Raising a lower bound one three-body moment at a time: 4 electrons in 4 orbitals of adenine

Adenine (C₅H₅N₅, SMILES Nc1ncnc2[nH]cnc12, with its heavy atoms numbered from the left). Bond lengths in Å: C2–N3 1.34; N3–C4 1.32; N5–C6 1.33; C2–C10, C6–C10 1.41. We keep 4 electrons in 4 delocalized RHF/6-31G orbitals, named by their main parts, and freeze the other 66. Filled in the mean field: 1 = π(C2–N3–C4) + π(C2–C10–C6), 2 = π(C2–N3–C4) − π(C2–C10–C6). Empty: 3 = π*(N3–C2–C10) − π*(N5–C6–C10), 4 = π*(N3–C2–C10) + π*(N5–C6–C10).

Let a_p and b_p remove an up and a down electron from orbital p, and E_pq = a_p†a_q + b_p†b_q. Then H = Σ h_pq E_pq + ½ Σ (pq|rs) (E_pq E_rs − δ_qr E_ps) is defined by these rounded integrals, with h_pq = h_qp and (pq|rs) = (qp|rs) = (rs|pq). Any others are set to zero. That can drop small repulsion integrals, apart from their mean field, which we add to h. With that and the rounding, this H is only a model of the active space. Energies are in millihartree.
h11 = −1460, h22 = −1286, h33 = −922, h44 = −829, h12 = −27, h13 = 12, h14 = −16, h23 = −63, h24 = 24, h34 = −97
(11|11) = 397, (11|22) = 320, (11|33) = 321, (11|44) = 319, (22|22) = 337, (22|33) = 295, (22|44) = 328, (33|33) = 351, (33|44) = 334, (44|44) = 389
(12|12) = 93, (13|13) = 58, (14|14) = 44, (23|23) = 48, (24|24) = 58, (34|34) = 107
(11|12) = 42, (11|13) = −3, (11|23) = 51, (11|24) = −5, (11|34) = 71, (22|12) = −14, (22|13) = 15, (22|14) = 29, (22|24) = −19, (22|34) = −14, (33|13) = −13, (33|14) = −27, (33|23) = −7, (33|24) = 23, (33|34) = 11, (44|12) = −60, (44|13) = −33, (44|14) = 2, (44|23) = −16, (44|24) = −32, (44|34) = 2
(12|13) = 39, (12|14) = −6, (12|23) = 40, (12|24) = 43, (12|34) = 33, (13|14) = 29, (13|24) = 22, (13|34) = −37, (14|23) = 5, (14|24) = −26, (14|34) = −24, (23|24) = −10, (23|34) = 57, (24|34) = −14

E₀ is the lowest energy of this finite-basis H for N↑ = 2 up and N↓ = 2 down electrons. Write u_p = a_p†a_p and d_p = b_p†b_p for the occupations. ⟨H⟩ is linear in the moments, the expectation values of normal-ordered products, which make up the reduced density matrices (RDMs). As H is real, we can take the state to be real, so that a product and its adjoint have the same moment. We also average every state over exchanging up and down, so that ⟨d1⟩ = ⟨u1⟩ and so on. Minimizing ⟨H⟩ over all values of the moments that meet a chosen set of necessary conditions is a semidefinite program, and gives a lower bound (the variational 2-RDM method, or bootstrap).

The N-representability conditions that we impose are:
- Sum rules: ⟨(N↑ − 2)X⟩ = ⟨(N↓ − 2)X⟩ = 0, where X is 1, a_p†a_q or b_p†b_q.
- Products of occupations have the moments of some probability distribution over determinants. Any other moment has the box bounds ±0.5.
- The square O†O has ⟨O†O⟩ ≥ 0 for every real combination O of the operators in a chosen basis, so that their moment matrix ⟨A†B⟩ is positive semidefinite. It has a block for each way of changing N↑ and N↓, up to exchanging them: a†a (with b†b and 1), a†b, aa, ba, a†a†, a†b†, a and a†. Complete blocks give the P (pair), Q (hole pair) and G (particle–hole) conditions.

This H is small enough to diagonalize, so we do that first. To make a trial state, we take the main kets of the exact lowest state, and optimize and round their amplitudes. This trial state, which we don't normalize, gives an upper bound. In its kets, pq creates the singlet pair a_p†b_q† + a_q†b_p†, and pp creates a_p†b_p†.
ψ = 500|11 22⟩ − 28|22 33⟩ − 26|11 44⟩ − 25|11 33⟩ − 18|22 44⟩ − 15|22 34⟩ − 14|12 44⟩ + 10|11 34⟩ − 9|11 23⟩ − 9|13 24⟩ − 4|14 22⟩ + 4|33 44⟩ + 3|12 33⟩ + 3|12 34⟩ + 2|23 44⟩
Its energy is U ≈ −3679.472, and its correlation energy, counted from its first ket, is 15.5. The orbitals hold 1.98, 1.98, 0.02 and 0.02 electrons. By the gap we mean U minus the lower bound, and by a gain or loss a rise or fall of the lower bound.

Let T be a product that moves one or two electrons, and let Π project on a pattern of occupations of some spin orbitals that T leaves alone, its spectators. The Cauchy–Schwarz inequality gives |⟨ΠT⟩| ≤ √(⟨ΠT†T⟩⟨ΠTT†⟩), which is the condition from a 2×2 moment matrix. For T = a1†a2, say, T†T = u2(1 − u1) and TT† = u1(1 − u2). So the right side has the probabilities of the determinants that ΠT acts on and leads to, and our distribution gives both. With one spectator for a T that moves two electrons, or two for a T that moves one, the left sides for all the patterns share a single new three-body moment z: the average of T times the spectators' occupations. Each confines z to an interval, and if the intervals don't meet, the minimizer is ruled out.

We start with these operators in the basis:
Complete blocks: a†a, a†b
We also impose all these inequalities whose left sides have only one- and two-body moments: those with no spectator, and with one for a T that moves one electron, leaving out any whose ΠT vanishes on every determinant. The bound is then −3685.90.

At each step we add one three-body moment with its inequalities. A candidate's conflict is the highest lower end of its intervals minus the lowest upper end, which is never positive in a true state. We work it out for every new moment whose patterns can all occur. Where it is positive, we shortlist the moments with the largest conflicts, the best by a cheap score that uses ψ, and a few at random. We try each candidate by solving again, and keep the best. Those that we show or work through are picked afterwards: the winner, and a random sample of the others. Choices are made before rounding, and ties or very near ties are broken arbitrarily. Gains, losses and computed bounds follow from the rounded gaps, so a very small gain or loss shows as zero. Moments, matrix entries, weights and other diagnostics are each rounded from unrounded values, so they can disagree in the last digits, or show as zero when small. Numbers are computed in floating point unless they are called proved. Proved bounds are rounded outwards, and the windows between them come from the printed numbers, as do percentages. By the minimizer we mean the optimal moments, taken near their analytic centre if they aren't unique.

Step 1. The gap is 6.43. We try 14 candidates, and show 11.
The off-diagonal moments that lower the minimizer's energy most, relative to ψ, are ⟨a2†b2†b4a4⟩ = −0.10 (−0.05 in ψ; coefficient 116 in ⟨H⟩, counting every term with this moment), ⟨a2†b2†b3a3⟩ = −0.10 (−0.05 in ψ; coefficient 96 in ⟨H⟩), ⟨a1†b1†b4a4⟩ = −0.09 (−0.04 in ψ; coefficient 88 in ⟨H⟩) and ⟨a1†b1†b3a3⟩ = −0.10 (−0.06 in ψ; coefficient 116 in ⟨H⟩).
The minimizer's likeliest determinants, leaving out mirror images, have these probabilities (and in ψ): u1u2d1d2 0.98 (0.98), u3u4d3d4 0.0079 (0.0001), u1u4d1d4 0.0014 (0.0027), u1u3d1d3 0.0014 (0.0025), u2u3d2d3 0.0013 (0.0031), u2u4d2d4 0.0009 (0.0013), u1u2d1d3 0.0005 (0.0003).
(a) Take T = a1†b2†b4a4 and z = ⟨u2T⟩. The minimizer has ⟨T⟩ = 0.0106 (0.028 in ψ; coefficient −104 in ⟨H⟩).
For u2 = 1, |z| ≤ √(0 × 0.98) = 0.0000.
For u2 = 0, |⟨T⟩ − z| ≤ √(0.0079 × 0.00047) = 0.0019, so 0.0087 ≤ z ≤ 0.0125.
The conflict is 0.0087, and adding z gains 0.00.
(b) Take T = a2†b2†b3a3 and z = ⟨u1T⟩. The minimizer has ⟨T⟩ = −0.100 (−0.05 in ψ; coefficient 96 in ⟨H⟩).
For u1 = 1, |z| ≤ √(0.00182 × 0.98) = 0.042.
For u1 = 0, |⟨T⟩ − z| ≤ √(0.0084 × 0.00094) = 0.003, so −0.103 ≤ z ≤ −0.097.
The conflict is 0.055, and adding z gains 1.79.
Other candidates:
T | spectators | conflict | gain
a1†b1†b3a3 | u4 | 0.056 | 1.12
a1†b1†b4a3 | u4 | 0.0041 | 0.00
a1†b1†b4a4 | u2 | 0.055 | 0.53
a1†b1†b4a4 | u3 | 0.055 | 0.53
a1†b2†b4a4 | u3 | 0.0086 | 0.00
a1†b2†b4a4 | d1 | 0.0093 | 0.00
a1†b2†b4a4 | d3 | 0.0093 | 0.00
a2†b2†b4a4 | u1 | 0.055 | 1.29
a2†b2†b4a4 | u3 | 0.055 | 1.29
We keep T = a2†b2†b3a3 with spectator u1.

Step 2. The gap is 4.64. We try 15 candidates, and show 8.
(a) Take T = a3†a4 and z = ⟨u1d4T⟩. The minimizer has ⟨T⟩ = 0.00106 (0.0001 in ψ; coefficient −388 in ⟨H⟩), ⟨u1T⟩ = −0.00201 (−0.002030 in ψ; coefficient 168 in ⟨H⟩) and ⟨d4T⟩ = −0.00084 (−0.00079 in ψ; coefficient 8 in ⟨H⟩).
For u1 = 1 and d4 = 1, |z| ≤ √(0.00386 × 0.000150) = 0.00076.
For u1 = 1 and d4 = 0, |⟨u1T⟩ − z| ≤ √(0.000208 × 0.00644) = 0.00116, so −0.00317 ≤ z ≤ −0.00085.
For u1 = 0 and d4 = 1, |⟨d4T⟩ − z| ≤ √(0.00165 × 0.001023) = 0.00130, so −0.00214 ≤ z ≤ 0.00046.
For u1 = 0 and d4 = 0, |⟨T⟩ − ⟨u1T⟩ − ⟨d4T⟩ + z| ≤ √(0.000653 × 0.00341) = 0.00149, so −0.00540 ≤ z ≤ −0.00242.
The conflict is 0.00166, and adding z gains 0.12.
(b) Take T = a2†b2†b4a4 and z = ⟨u1T⟩. The minimizer has ⟨T⟩ = −0.0771 (−0.052 in ψ; coefficient 116 in ⟨H⟩).
For u1 = 1, |z| ≤ √(0.003594 × 0.979) = 0.0593.
For u1 = 0, |⟨T⟩ − z| ≤ √(0.00246 × 0.0034) = 0.0029, so −0.0800 ≤ z ≤ −0.0742.
The conflict is 0.0149, and adding z gains 0.31.
Other candidates:
T | spectators | conflict | gain
a1†a2 | u3, d2 | 0.0013 | 0.06
a2†a3 | u1, d2 | 0.011 | 0.03
a2†a3 | u1, d3 | 0.011 | 0.04
a2†a3 | u4, d2 | 0.011 | 0.03
a2†a3 | d3, d4 | 0.020 | 0.05
a1†b1†b3a3 | u2 | 0.015 | 0.26
We keep T = a2†b2†b4a4 with spectator u1.

Step 3. The gap is 4.33. We try 14 candidates, and show 9.
Off the diagonal, the energy is lowered most by ⟨a2†b2†b3a3⟩ = −0.080 (−0.049 in ψ; coefficient 96 in ⟨H⟩), ⟨a2†b2†b4a4⟩ = −0.070 (−0.052 in ψ; coefficient 116 in ⟨H⟩), ⟨a1†b1†b3a3⟩ = −0.074 (−0.055 in ψ; coefficient 116 in ⟨H⟩) and ⟨a3†b3†b4a4⟩ = −0.001 (0.004 in ψ; coefficient 214 in ⟨H⟩).
(a) Take T = a1†a2 and z = ⟨d2d3T⟩. The minimizer has ⟨T⟩ = 0.00195 (0.0015 in ψ; coefficient −108 in ⟨H⟩), ⟨d2T⟩ = −0.00046 (−0.00022 in ψ; coefficient −56 in ⟨H⟩) and ⟨d3T⟩ = −0.00121 (−0.001216 in ψ; coefficient 0 in ⟨H⟩).
For d2 = 1 and d3 = 1, |z| ≤ √(0.00403 × 0.000218) = 0.00094.
For d2 = 1 and d3 = 0, |⟨d2T⟩ − z| ≤ √(0.00208 × 0.000194) = 0.00064, so −0.00110 ≤ z ≤ 0.00018.
For d2 = 0 and d3 = 1, |⟨d3T⟩ − z| ≤ √(0.001457 × 0.00654) = 0.00309, so −0.00430 ≤ z ≤ 0.00188.
For d2 = 0 and d3 = 0, |⟨T⟩ − ⟨d2T⟩ − ⟨d3T⟩ + z| ≤ √(0.000248 × 0.00457) = 0.00106, so −0.00468 ≤ z ≤ −0.00256.
The conflict is 0.00162, and adding z gains 0.12.
(b) Take T = a1†b1†b3a3 and z = ⟨u2T⟩. The minimizer has ⟨T⟩ = −0.0736 (−0.055 in ψ; coefficient 116 in ⟨H⟩).
For u2 = 1, |z| ≤ √(0.003973 × 0.977) = 0.0623.
For u2 = 0, |⟨T⟩ − z| ≤ √(0.00155 × 0.0046) = 0.0027, so −0.0763 ≤ z ≤ −0.0709.
The conflict is 0.0086, and adding z gains 0.11.
Other candidates:
T | spectators | conflict | gain
a2†a3 | u1, d2 | 0.0063 | 0.02
a2†a3 | u4, d2 | 0.0063 | 0.02
a2†a3 | u4, d3 | 0.0064 | 0.02
a2†a3 | d1, d2 | 0.0066 | 0.01
a1†b2†b4a4 | u2 | 0.0070 | 0.02
a1†b2†b4a4 | u3 | 0.0070 | 0.02
a1†b2†b4a4 | d1 | 0.023 | 0.08
We keep T = a1†a2 with spectators d2 and d3.

Step 4. The gap is 4.21. We try 15 candidates, and show 10.
The minimizer's likeliest determinants, leaving out mirror images, have these probabilities (and in ψ): u1u2d1d2 0.98 (0.98), u1u3d1d3 0.0064 (0.0025), u1u4d1d4 0.0044 (0.0027), u2u3d2d3 0.0042 (0.0031), u3u4d3d4 0.0014 (0.0001), u2u4d3d4 0.0009 (0.0000), u2u3d2d4 0.0008 (0.0009).
(a) Take T = a2†a3 and z = ⟨u1d2T⟩. The minimizer has ⟨T⟩ = −0.0195 (−0.0170 in ψ; coefficient −252 in ⟨H⟩), ⟨u1T⟩ = −0.0194 (−0.0168 in ψ; coefficient 48 in ⟨H⟩) and ⟨d2T⟩ = −0.0216 (−0.018 in ψ; coefficient 0 in ⟨H⟩).
For u1 = 1 and d2 = 1, |z| ≤ √(0.0000889 × 0.98) = 0.0093.
For u1 = 1 and d2 = 0, |⟨u1T⟩ − z| ≤ √(0.0064 × 0.00026) = 0.0013, so −0.0207 ≤ z ≤ −0.0181.
For u1 = 0 and d2 = 1, |⟨d2T⟩ − z| ≤ √(0.0012 × 0.0012) = 0.0012, so −0.0228 ≤ z ≤ −0.0204.
For u1 = 0 and d2 = 0, |⟨T⟩ − ⟨u1T⟩ − ⟨d2T⟩ + z| ≤ √(0.0014 × 0.00123) = 0.0013, so −0.0228 ≤ z ≤ −0.0202.
The conflict is 0.0111, and adding z gains 0.02.
(b) Take T = a1†b2†b4a4 and z = ⟨d1T⟩. The minimizer has ⟨T⟩ = 0.0351 (0.028 in ψ; coefficient −104 in ⟨H⟩).
For d1 = 1, |z| ≤ √(0.000259 × 0.977) = 0.0159.
For d1 = 0, |⟨T⟩ − z| ≤ √(0.0023 × 0.00018) = 0.0006, so 0.0345 ≤ z ≤ 0.0357.
The conflict is 0.0186, and adding z gains 0.10.
Other candidates:
T | spectators | conflict | gain
a1†a2 | u4, d2 | 0.00073 | 0.01
a2†a3 | u1, d3 | 0.011 | 0.02
a2†a3 | u4, d2 | 0.011 | 0.02
a2†a3 | u4, d3 | 0.011 | 0.02
a2†a3 | d1, d3 | 0.0049 | 0.00
a2†a3 | d3, d4 | 0.0047 | 0.00
a1†b1†b4a3 | u2 | 0.0055 | 0.00
a1†b2†b4a4 | d3 | 0.019 | 0.10
We keep T = a1†b2†b4a4 with spectator d1.

Step 5. The gap is 4.11. We try 15 candidates, and show 11.
Off the diagonal, the energy is lowered most by ⟨a2†b2†b3a3⟩ = −0.079 (−0.049 in ψ; coefficient 96 in ⟨H⟩), ⟨a1†b1†b3a3⟩ = −0.075 (−0.055 in ψ; coefficient 116 in ⟨H⟩), ⟨a2†b2†b4a4⟩ = −0.068 (−0.052 in ψ; coefficient 116 in ⟨H⟩) and ⟨a3†b3†b4a4⟩ = −0.001 (0.004 in ψ; coefficient 214 in ⟨H⟩).
(a) Take T = a2†a3 and z = ⟨u4d3T⟩. The minimizer has ⟨T⟩ = −0.0183 (−0.0170 in ψ; coefficient −252 in ⟨H⟩), ⟨u4T⟩ = −0.0001 (−0.00025 in ψ; coefficient −8 in ⟨H⟩) and ⟨d3T⟩ = 0.0018 (0.0009 in ψ; coefficient −28 in ⟨H⟩).
For u4 = 1 and d3 = 1, |z| ≤ √(0.00110 × 0.0014) = 0.0012.
For u4 = 1 and d3 = 0, |⟨u4T⟩ − z| ≤ √(0.0013 × 0.00087) = 0.0011, so −0.0012 ≤ z ≤ 0.0010.
For u4 = 0 and d3 = 1, |⟨d3T⟩ − z| ≤ √(0.0064 × 0.00022) = 0.0012, so 0.0006 ≤ z ≤ 0.0030.
For u4 = 0 and d3 = 0, |⟨T⟩ − ⟨u4T⟩ − ⟨d3T⟩ + z| ≤ √(0.0000651 × 0.98) = 0.0080, so 0.0120 ≤ z ≤ 0.0280.
The conflict is 0.0110, and adding z gains 0.02.
(b) Take T = a3†a4 and z = ⟨u1d3T⟩. The minimizer has ⟨T⟩ = 0.00128 (0.0001 in ψ; coefficient −388 in ⟨H⟩), ⟨u1T⟩ = −0.00181 (−0.00203 in ψ; coefficient 168 in ⟨H⟩) and ⟨d3T⟩ = 0.00321 (0.0008 in ψ; coefficient 44 in ⟨H⟩).
For u1 = 1 and d3 = 1, |z| ≤ √(0.000805 × 0.00637) = 0.00226.
For u1 = 1 and d3 = 0, |⟨u1T⟩ − z| ≤ √(0.00437 × 0.000065) = 0.00053, so −0.00234 ≤ z ≤ −0.00128.
For u1 = 0 and d3 = 1, |⟨d3T⟩ − z| ≤ √(0.001448 × 0.00473) = 0.00262, so 0.00059 ≤ z ≤ 0.00583.
For u1 = 0 and d3 = 0, |⟨T⟩ − ⟨u1T⟩ − ⟨d3T⟩ + z| ≤ √(0.000869 × 0.00106) = 0.00096, so −0.00084 ≤ z ≤ 0.00108.
The conflict is 0.00187, and adding z gains 0.10.
Other candidates:
T | spectators | conflict | gain
a2†a3 | u1, d2 | 0.010 | 0.02
a2†a3 | u4, d2 | 0.010 | 0.02
a2†a3 | d2, d4 | 0.00088 | 0.01
a2†a3 | d3, d4 | 0.0052 | 0.01
a1†b1†b3a3 | u2 | 0.0056 | 0.07
a1†b1†b3a3 | u4 | 0.0056 | 0.07
a1†b1†b4a4 | u2 | 0.011 | 0.04
a1†b1†b4a4 | u3 | 0.011 | 0.04
a2†b2†b4a3 | u1 | 0.0086 | 0.00
We keep T = a3†a4 with spectators u1 and d3.

Step 6. The gap is 4.01. We try 14 candidates, and show 11.
(a) Take T = a1†b1†b3a3 and z = ⟨u2T⟩. The minimizer has ⟨T⟩ = −0.0754 (−0.055 in ψ; coefficient 116 in ⟨H⟩).
For u2 = 1, |z| ≤ √(0.004806 × 0.977) = 0.0685.
For u2 = 0, |⟨T⟩ − z| ≤ √(0.00099 × 0.0038) = 0.0019, so −0.0773 ≤ z ≤ −0.0735.
The conflict is 0.0050, and adding z gains 0.06.
(b) Take T = a2†b2†b4a3 and z = ⟨u4T⟩. The minimizer has ⟨T⟩ = 0.0075 (0.020 in ψ; coefficient −40 in ⟨H⟩).
For u4 = 1, |z| ≤ √(0.0015 × 0.00083) = 0.0011.
For u4 = 0, |⟨T⟩ − z| ≤ √(0 × 0.98) = 0.0000, so 0.0075 ≤ z ≤ 0.0075.
The conflict is 0.0064, and adding z gains 0.01.
Other candidates:
T | spectators | conflict | gain
a1†a2 | u4, d4 | 0.00046 | 0.02
a2†a3 | u1, d2 | 0.0017 | 0.00
a2†a3 | u1, d3 | 0.0019 | 0.00
a2†a3 | d1, d2 | 0.0025 | 0.00
a3†a4 | u1, d2 | 0.00025 | 0.02
a1†b1†b3a3 | u4 | 0.0050 | 0.06
a1†b1†b4a4 | u2 | 0.011 | 0.05
a1†b1†b4a4 | u3 | 0.011 | 0.05
a2†b2†b4a3 | u1 | 0.0064 | 0.01
We keep T = a1†b1†b3a3 with spectator u2.

With 6 three-body moments, the bound is −3683.42 and the gap is 3.95. We stop here, because our limited search finds no candidate that gains much, though a wider one might. This is what each of the earlier moments is now worth:
T | spectators | gain when added | loss if removed now
a2†b2†b3a3 | u1 | 1.79 | 0.49
a2†b2†b4a4 | u1 | 0.31 | 0.26
a1†a2 | d2, d3 | 0.12 | 0.12
a1†b2†b4a4 | d1 | 0.10 | 0.08
a3†a4 | u1, d3 | 0.10 | 0.09
Adding all the 234 other such moments whose patterns can all occur would leave a gap of 3.63.
For comparison, complete P, Q and G conditions with our distribution over determinants but none of these inequalities would leave a gap of 1.185. Adding the T1 and T2 conditions as well, ⟨O†O + OO†⟩ ≥ 0 for every cubic O, would leave 0.084.

The sum-of-squares certificate for the conditions that we chose, rounded to rational numbers and verified in exact arithmetic, proves E₀ ≥ −3683.42.

With the trial state, we have proved −3683.42 ≤ E₀ ≤ −3679.47, a window of 3.95, or 25% of ψ's correlation energy. Our earlier diagonalization gave E₀ ≈ −3679.56, so the lower bound is off by 3.86 and the upper by 0.09.